Barta bounds for the odd (2,1) level of charges 4 and 1 in a plane at R = 3

An electron in ℝ² has H = −½Δ − 4/r_A − 1/r_B in atomic units, with A and B fixed 3 apart. With ξ = (r_A+r_B)/3 and η = (r_B−r_A)/3, the odd (2,1) state is y f(ξ)g(η), y being the coordinate across the axis, where f has 2 nodes and g has one node. We enclose its energy E without any integral.

Bounds are rounded outwards (lower ones down, upper ones up). Gaps come from the printed bounds.

For E = −(2/9)p², 2r_Ar_B(H−E) acts on fg as the sum of
X = −(ξ²−1)∂² − 3ξ∂ + p²(ξ²−1) − 15ξ and Y = −(1−η²)∂² + 3η∂ + p²(1−η²) − 9η.
X's third eigenvalue α and Y's second β grow with p and cancel at this level, so α + β ≥ 0 at some p proves E ≥ −(2/9)p². Barta's inequality, applied between the nodes, keeps them within the ranges of Xf/f and Yg/g for trial functions with the right numbers of nodes. These ratios have poles unless Xf and Yg vanish at the nodes.

From below, take p = 1.603, t = (ξ−1)/(ξ+1) in [0,1), and f = (ξ+1)^(3.179) e^(−1.603ξ)h(t). Then Xf/f has the term (3.206×4.679 − 15)ξ ≥ 0.000874, and the rest is −14.9604 − 11.6955t − [t(1−t)²h″ + (1.5 − 2.054t − 5.858t²)h′]/h. Put h = (t−0.2032)(t−0.492)exp(∫v dt) with v ≈ 0.2112 − 0.0345t, which makes Xf vanish at 0.2032 and 0.492. That makes the rest
−4.8464 − 0.0467t + 0.1277t² − 0.1046t³ + 0.0170t⁴ − 0.0012t⁵,
whose turning and end values are −4.8464 at t = 0, −4.8517 at 0.26, −4.8486 at 0.70 and −4.8543 at 1. Adding the ξ term's 0.000874, α ≥ −4.854.
Put g = (η−0.657)exp(∫v dη) with v = ℓ + (η−0.657)(−0.065), where ℓ ≈ 1.7340 has the least degree that makes Yg vanish at 0.657. Then Yg/g = 2.5696 − 9η − 2.5696η² − (1−η²)(3.0916 − 0.2310η + 0.0042η²) + 3η(1.7767 − 0.065η) − (−5.4084 − 3.4679η + 0.13η²), the last bracket coming from differentiating the factor (η−0.657). That is
4.8865 + 0.0289η + 0.1927η² − 0.2310η³ + 0.0042η⁴,
whose turning and end values are 5.2855 at η = −1, 4.8855 at −0.07, 4.9241 at 0.63 and 4.8814 at 1. So β ≥ 4.881, α + β ≥ 0.027, and E ≥ −(2/9)(1.603)² ≥ −0.5711. Here and below, coefficients are shown rounded, but each step and value uses the exact ones.

From above, take p = 1.5955, and f = (ξ+1)^(3.2007) e^(−1.5955ξ)h(t). Then Xf/f has the term (3.191×4.7007 − 15)ξ ≤ −0.0000663, and the rest is −15.0145 − 11.8448t − [t(1−t)²h″ + (1.5 − 1.9806t − 5.9014t²)h′]/h. Put h = (t−0.20571)(t−0.49476)exp(∫v dt) with v ≈ 0.2210 − 0.0414t, which makes Xf vanish at 0.20571 and 0.49476. That makes the rest
−5.0223 − 0.0181t + 0.0980t² − 0.1245t³ + 0.0217t⁴ − 0.0017t⁵,
whose turning and end values are −5.0223 at t = 0, −5.0233 at 0.12, −5.0211 at 0.47 and −5.0469 at 1. Adding the ξ term's −0.0000663, α ≤ −5.021.
Put g = (η−0.6556)exp(∫v dη) with v = ℓ + (η−0.6556)(−0.1257), where ℓ ≈ 1.7247 has the least degree that makes Yg vanish at 0.6556. Then Yg/g = 2.5456 − 9η − 2.5456η² − (1−η²)(3.1399 − 0.4543η + 0.0158η²) + 3η(1.8071 − 0.1257η) − (−5.5128 − 3.4494η + 0.2514η²)
= 4.9185 + 0.3250η − 0.0500η² − 0.4543η³ + 0.0158η⁴,
whose turning and end values are 5.0136 at η = −1, 4.8010 at −0.52, 5.0139 at 0.46 and 4.7550 at 1. So β ≤ 5.014, α + β ≤ −0.007, and E ≤ −(2/9)(1.5955)² ≤ −0.5656.

At p = 1.603, α's floor −4.854 becomes −5.98 with the node 0.2032 at 0.1932, −11.30 with the node 0.2032 at 0.2132, −15.59 with the node 0.492 at 0.482 and −6.23 with the node 0.492 at 0.502. At p = 1.603, β's floor 4.881 becomes 2.88 with the node 0.657 at 0.607, 3.52 with the node 0.657 at 0.707 and 4.77 without the coefficient −0.065. Without (ξ+1)^(3.179), Xf/f would fall like −10.191ξ and give no bound.

Tuning p, the nodes and the polynomials in the two exponents, of the listed degrees in t and η, gives these bounds on E. It starts from a fit to the finite-difference results below. The slack is how far the floors lie under α and β at the true p.
degrees | lower | upper | gap/(−E) | slack under α, β | time
2, 1 | −0.573 | −0.554 | 3.3% | 0.003, 0.1 | 0.1 s
2, 2 | −0.5701 | −0.5659 | 0.74% | 0.003, 0.03 | 0.1 s
3, 3 | −0.56946 | −0.56868 | 0.14% | 3×10⁻⁵, 0.008 | 0.1 s
3, 4 | −0.56929 | −0.56910 | 0.033% | 3×10⁻⁵, 0.002 | 0.1 s
4, 5 | −0.569241 | −0.569200 | 0.0072% | 3×10⁻⁶, 0.0004 | 0.1 s
5, 7 | −0.5692295 | −0.5692276 | 0.00033% | <10⁻⁶, 2×10⁻⁵ | 0.2 s
6, 9 | −0.569228884 | −0.569228796 | 1.5×10⁻⁵% | <10⁻⁶, 1×10⁻⁶ | 0.3 s

Finite differences, uncertified, give E ≈ −0.569229 and α = −β ≈ −4.906, with f vanishing at t ≈ 0.204 and 0.493 and g vanishing at η ≈ 0.657.